The critical coupling of a finite-range well in three dimensions

A particle in three dimensions has H = p² − λv, with ħ = 1, v = 3 − r² for r < 1 and v = 0 beyond. Enclose the coupling λ₁ above which it has a negative level with angular momentum ℓ = 1.

Bounds are rounded outwards (lower ones down, upper ones up), and β is rounded up. Gaps and percentages come from the rounded numbers as printed.

Writing ψ = rYf(r), with Y a spherical harmonic, makes f a radial function in 5 dimensions, with ∇²f = f″ + 4f′/r and weight r⁴. At zero energy f ∝ 1/r³ outside, so f′(1) = −3f(1). Let G invert f ↦ −∇²f; here Grⁿ = ((n + 5)/3 − rⁿ⁺²)/((n + 2)(n + 5)). Then 1/λ₁ is the top eigenvalue of the positive Birman–Schwinger operator K = Gv. The trace of K is (Gv)(0) = 1/2 − 1/12 = 5/12, so λ₁ ≥ 12/5 = 2.4.

For f > 0 and g = Kf, −∇²g = vf, so Barta's inequality and the Rayleigh quotient of g give inf f/g ≤ λ₁ ≤ ∫vfg/∫vg². Integrals use ∫rⁿ = 1/(n + 5) with the weight.

With f = 5 − 3r², vf = 15 − 14r² + 3r⁴ and g = (1/18)h, where h = 27 − 27r² + 9r⁴ − r⁶.
  (3 − r²)³(f/g − 10/3) = 36r² − 30r⁴ + 10r⁶/3 = r²(1 − r²)(80/3 − 10r²/3) + 28r²/3 ≥ 0
  ∫vfh = 81 − 783/7 + 66 − 222/11 + 41/13 − 1/5 = 89664/5005
  ∫vh² = 2187/5 − 729 + 567 − 2835/11 + 945/13 − 63/5 + 21/17 − 1/19 = 18232576/230945
So λ₁ ≥ 10/3 > 3.333 and λ₁ ≤ 18·(89664/5005)/(18232576/230945) < 4.085.

By the trace, K's other eigenvalues are at most 5/12 − 997094/4072707 ≤ 0.18 = β. This f has ∫vf² = 15 − 115/7 + 19/3 − 9/11 = 944/231, and Temple's inequality for K gives λ₁ ≥ (∫vfg − β∫vf²)/(∫vg² − β∫vfg) = (14944/15015 − 0.18·(944/231))/(4558144/18706545 − 0.18·(14944/15015)) > 4.025.

So 4.025 ≤ λ₁ ≤ 4.085, a gap of 1.5% of λ₁ itself. Numerically (uncertified) λ₁ ≈ 4.0771. On the same scale the lower bounds 2.400, 3.333 and 4.025 miss it by 41%, 18% and 1.3%, and the upper by 0.19%.